Comparing eight minima of three electrons on four charges 3/4

Three electrons move in the continuum around fixed charges 3/4, 3/4, 3/4 and 3/4. In atomic units Ĥ has their kinetic energy and all Coulomb energies, including C/R among the centres. E(R) is the lowest level of the symmetry named:
(a) X(1), X(2), X(3) and X(4) lie on a line in that order, with spacing R: ²Σg⁺ (totally symmetric) of D∞h
(b) X(1), X(2), X(3) and X(4) lie on a line in that order, with spacing R: ²Σu⁺ (transforming like z) of D∞h
(c) X(2), X(3) and X(4) form an equilateral triangle, at a distance R from X(1) at its centre: ²E′ of D3h
(d) X(1), X(2), X(3) and X(4) go round a square of side R: ²Eu of D4h
(e) X(1), X(2), X(3) and X(4) form a regular tetrahedron of edge R: ²A₁ of Td
(f) X(1), X(2), X(3) and X(4) form a regular tetrahedron of edge R: ²T₂ of Td
(g) X(1), X(2), X(3) and X(4) go round a rhombus of side R, whose angle at X(1) is 60°: ²B₃u of D2h, in the xy plane, with X(1) at (0.87, 0, 0)R and X(2) at (0, 0.50, 0)R
(h) X(1), X(2), X(3) and X(4) go round a rhombus of side R, whose angle at X(1) is 60°: ²B₂u of D2h, in the xy plane, with X(1) at (0.87, 0, 0)R and X(2) at (0, 0.50, 0)R
How do their minima over R compare?

Bounds are rounded outwards (lower ones down, upper ones up). Differences between minima and their percentages come from the printed bounds.

At sizes chosen from an uncertified scan of each curve, correlated Gaussians give upper bounds. Lower bounds come from Bazley's projection of the repulsion, or from Temple's inequality weighted by the inverse kinetic energy, with Bazley's bound on the next level of the same symmetry. Near each minimum:

curve | C | enclosures of E at sizes R
(a) | 3·(9/16)/1 + 2·(9/16)/2 + (9/16)/3 = 2.4375 | [−1.0140, −0.922] at 1.3, [−1.0721, −0.974] at 1.5, [−1.0648, −1.039] at 1.8, [−1.0861, −1.0715] at 2.35, [−1.05498, −1.04809] at 3.1
(b) | 3·(9/16)/1 + 2·(9/16)/2 + (9/16)/3 = 2.4375 | [−1.19174, −1.18889] at 1.58, [−1.19727, −1.19436] at 1.75, [−1.19234, −1.18946] at 1.95
(c) | 3·(9/16)/1 + 3·(9/16)/1.732 ≈ 2.662 | [−1.1266, −1.099] at 1.4, [−1.1580, −1.1388] at 1.87, [−1.1200, −1.1064] at 2.6
(d) | 4·(9/16)/1 + 2·(9/16)/1.414 ≈ 3.05 | [−1.1325, −1.102] at 1.5, [−1.1741, −1.149] at 2.02, [−1.1180, −1.1055] at 2.9
(e) | 6·(9/16)/1 = 3.375 | [−0.9395, −0.835] at 1.1, [−1.1939, −1.067] at 1.88, [−1.0447, −0.931] at 3.5
(f) | 6·(9/16)/1 = 3.375 | [−1.1011, −1.035] at 1.4, [−1.1849, −1.132] at 2.11, [−1.0563, −1.0468] at 3.7
(g) | 5·(9/16)/1 + (9/16)/1.732 ≈ 3.137 | [−1.1896, −1.1579] at 1.6, [−1.2109, −1.1937] at 2.05, [−1.1809, −1.1630] at 2.7
(h) | 5·(9/16)/1 + (9/16)/1.732 ≈ 3.137 | [−1.0597, −0.984] at 1.3, [−1.1096, −1.049] at 1.5, [−1.1254, −1.097] at 2.05, [−1.0661, −1.049] at 3.1

Scaling lengths by R turns R²Ĥ into a kinetic energy plus R times a fixed potential, so R²E is concave and lies above its chords. The chords through those sizes bound the minimum, and chords through further ones, which are not listed, show that E is higher in the rest of the range given. Where that range is open at one end or both, bounds without the electrons' repulsion cover what remains. A minimum over less than all R may be only local.

curve | sizes solved | range | R at the minimum | minimum | above (b)
(a) | 8 | R ≤ 9 | 1.3 to 3.1 | [−1.098, −1.0715] | [0.09636, 0.1272] (±14%)
(b) | 8 | R ≤ 9 | 1.58 to 1.95 | [−1.1987, −1.19436] | —
(c) | 6 | R ≤ 8.5 | 1.4 to 2.6 | [−1.172, −1.1388] | [0.02236, 0.0599] (±46%)
(d) | 6 | R ≤ 11 | 1.5 to 2.9 | [−1.186, −1.149] | [0.00836, 0.0497] (±71%)
(e) | 5 | 1.1 ≤ R ≤ 14 | 1.1 to 3.5 | [−1.23, −1.067] | [−0.03564, 0.1317]
(f) | 6 | R ≤ 16 | 1.4 to 3.7 | [−1.209, −1.132] | [−0.01464, 0.0667]
(g) | 6 | 1.1 ≤ R ≤ 9 | 1.6 to 2.7 | [−1.222, −1.1937] | [−0.02764, 0.0050]
(h) | 7 | R ≤ 11 | 1.3 to 3.1 | [−1.147, −1.097] | [0.04736, 0.1017] (±36%)

The minima are ordered {(e), (g), (f), (b), (d), (c), (h), (a)}, with chains of overlapping enclosures in braces. Within braces, (g) and (b) lie below (d) and (c); (f) and (c) lie below (a); (d) lies below (h) and (a). Nothing is proved about other shapes.